Sharing out the kinetic energy in Be₂HeH₂¹¹⁺ as a piece of the face-centred cubic lattice

Nuclei 1–5, of charges 2, 1, 4, 1, 4, are fixed at (0,1,1), (1,0,1), (1,1,0), (2,2,0) and (3,2,1), in units of 0.6/√2. An electron in ℝ³, at distances r₁, …, r₅ from them, has H = −½Δ − 2/r₁ − 1/r₂ − 4/r₃ − 1/r₄ − 4/r₅ in atomic units. How well do fragments of fewer than 5 nuclei bound its ground energy E from below?

Bounds are rounded outwards (lower ones down, upper ones up). Gaps, and the percentages of them closed, come from the printed bounds.

The point group is C₁, and no two sites are equivalent. The distances are
site | to 1 | to 2 | to 3 | to 4 | to 5
1 | 0 | 0.6 | 0.6 | 1.04 | 1.34
2 | 0.6 | 0 | 0.6 | 1.04 | 1.2
3 | 0.6 | 0.6 | 0 | 0.6 | 1.04
4 | 1.04 | 1.04 | 0.6 | 0 | 0.6
5 | 1.34 | 1.2 | 1.04 | 0.6 | 0

If H is an average of Hamiltonians with charges on fewer sites, E is at least the average of their ground energies, since H's ground state is a trial state for each of these fragments. Single atoms do best with charge 12 each and the weights 1/6, 1/12, 1/3, 1/12 and 1/3, which gives E ≥ −72. For more sites, a search with linear programs picks weights, and charges in steps of 0.5. Beyond pairs it skips some sets of sites, favouring the most spread out. Pairs are certified in spheroidal coordinates, larger fragments by Birman–Schwinger.

With nearest-neighbour pairs:
−½Δ − 6/r₁ − 8/r₃ (sites 0.6 apart) ≥ −42.29, weight 1/3
−½Δ − 6/r₂ − 8/r₃ (sites 0.6 apart) ≥ −42.29, weight 1/6
−½Δ − 2/r₄ − 8/r₅ (sites 0.6 apart) ≥ −35.36, weight 1/2
The charges add up: (1/3)(6) = 2 on {1}; (1/6)(6) = 1 on {2}; (1/3)(8) + (1/6)(8) = 4 on {3}; (1/2)(2) = 1 on {4}; (1/2)(8) = 4 on {5}. So E ≥ −(1/3)(42.29) − (1/6)(42.29) − (1/2)(35.36) ≥ −38.83.

With all pairs:
−½Δ − 6/r₁ − 6/r₄ (sites 1.04 apart) ≥ −24.14, weight 1/6
−½Δ − 6/r₁ − 6/r₅ (sites 1.34 apart) ≥ −22.57, weight 1/6
−½Δ − 6/r₂ − 6/r₃ (sites 0.6 apart) ≥ −30.08, weight 1/6
−½Δ − 6/r₃ − 6/r₅ (sites 1.04 apart) ≥ −24.14, weight 1/2
The charges add up: (1/6)(6) + (1/6)(6) = 2 on {1}; (1/6)(6) = 1 on {2}; (1/6)(6) + (1/2)(6) = 4 on {3}; (1/6)(6) = 1 on {4}; (1/6)(6) + (1/2)(6) = 4 on {5}. So E ≥ −(1/6)(24.14) − (1/6)(22.57) − (1/6)(30.08) − (1/2)(24.14) ≥ −24.87.

With triples:
−½Δ − 4/r₁ − 4/r₃ − 5/r₄ (sites 0.6, 1.04, 0.6 apart) ≥ −24.92, weight 139/908
−½Δ − 2.5/r₁ − 4/r₃ − 4.5/r₅ (sites 0.6, 1.34, 1.04 apart) ≥ −17.03, weight 82/227
−½Δ − 2.5/r₁ − 4.5/r₃ − 5/r₅ ≥ −19.64, weight 73/454
−½Δ − 5/r₁ − 4/r₄ − 4/r₅ (sites 1.04, 1.34, 0.6 apart) ≥ −20.78, weight 15/908
−½Δ − 3/r₂ − 4.5/r₃ − 5/r₅ (sites 0.6, 1.2, 1.04 apart) ≥ −20.64, weight 123/454
−½Δ − 5/r₂ − 4.5/r₄ − 4/r₅ (sites 1.04, 1.2, 0.6 apart) ≥ −22.75, weight 17/454
The charges add up: (139/908)(4) + (82/227)(2.5) + (73/454)(2.5) + (15/908)(5) = 2 on {1}; (123/454)(3) + (17/454)(5) = 1 on {2}; (139/908)(4) + (82/227)(4) + (73/454)(4.5) + (123/454)(4.5) = 4 on {3}; (139/908)(5) + (15/908)(4) + (17/454)(4.5) = 1 on {4}; (82/227)(4.5) + (73/454)(5) + (15/908)(4) + (123/454)(5) + (17/454)(4) = 4 on {5}. So E ≥ −(139/908)(24.92) − (82/227)(17.03) − (73/454)(19.64) − (15/908)(20.78) − (123/454)(20.64) − (17/454)(22.75) ≥ −19.92.

With quadruples:
−½Δ − 2/r₁ − 2/r₂ − 4/r₃ − 4.5/r₅ (sites 0.6, 0.6, 1.34, 0.6, 1.2, 1.04 apart) ≥ −19.55, weight 1/3
−½Δ − 2.5/r₁ − 4/r₃ − 1.5/r₄ − 3.5/r₅ (sites 0.6, 1.04, 1.34, 0.6, 1.04, 0.6 apart) ≥ −18.41, weight 1/5
−½Δ − 2.5/r₁ − 4/r₃ − 1.5/r₄ − 4/r₅ ≥ −19.01, weight 1/3
−½Δ − 2.5/r₂ − 4/r₃ − 1.5/r₄ − 3.5/r₅ (sites 0.6, 1.04, 1.2, 0.6, 1.04, 0.6 apart) ≥ −18.48, weight 2/15
The charges add up: (1/3)(2) + (1/5)(2.5) + (1/3)(2.5) = 2 on {1}; (1/3)(2) + (2/15)(2.5) = 1 on {2}; (1/3)(4) + (1/5)(4) + (1/3)(4) + (2/15)(4) = 4 on {3}; (1/5)(1.5) + (1/3)(1.5) + (2/15)(1.5) = 1 on {4}; (1/3)(4.5) + (1/5)(3.5) + (1/3)(4) + (2/15)(3.5) = 4 on {5}. So E ≥ −(1/3)(19.55) − (1/5)(18.41) − (1/3)(19.01) − (2/15)(18.48) ≥ −19.00.

All 5 nuclei together, with 8 Sturmian shells each, give −18.90 ≤ E ≤ −18.64 in 1.3 s. Gaps are measured from −18.64.
fragments | site sets tried | lower | gap/(−E) | previous gap closed | added time
atoms | 5 | −72 | 286% | – | –
nearest-neighbour pairs | 5 | −38.83 | 108% | 62% | 0.9 s
all pairs | 10 | −24.87 | 33% | 69% | 0.5 s
triples | 7 | −19.92 | 6.9% | 79% | 22 s
quadruples | 4 | −19.00 | 1.9% | 72% | 52 s
About 16% of the last gap is slack in the fragments' own floors, judging by uncertified energies.

By weight, the chosen pairs are 1.02 apart, against 0.866 over all 10 pairs. Searching again without one pair takes −24.87 to −36.02 for {3,5}, −24.97 for {1,5}, −24.87 for {1,4} and −24.87 for {2,3}. The pair bound lets each fragment choose its own state, with these uncertified moments:
state | ⟨−½Δ⟩ | ⟨1/r⟩ at 1 | ⟨1/r⟩ at 2 | ⟨1/r⟩ at 3 | ⟨1/r⟩ at 4 | ⟨1/r⟩ at 5
{1,4}, charges 6, 6 | 16.7 | 3.40 | – | – | 3.40 | –
{1,5}, charges 6, 6 | 17.5 | 3.34 | – | – | – | 3.34
{2,3}, charges 6, 6 | 16.1 | – | 3.84 | 3.84 | – | –
{3,5}, charges 6, 6 | 16.7 | – | – | 3.40 | – | 3.40
all 5 | 7.9 | 1.72 | 1.67 | 3.77 | 1.76 | 1.18
On average they pay 16.7 of kinetic energy for 41.6 of attraction, where the real state pays 7.9 for 26.5.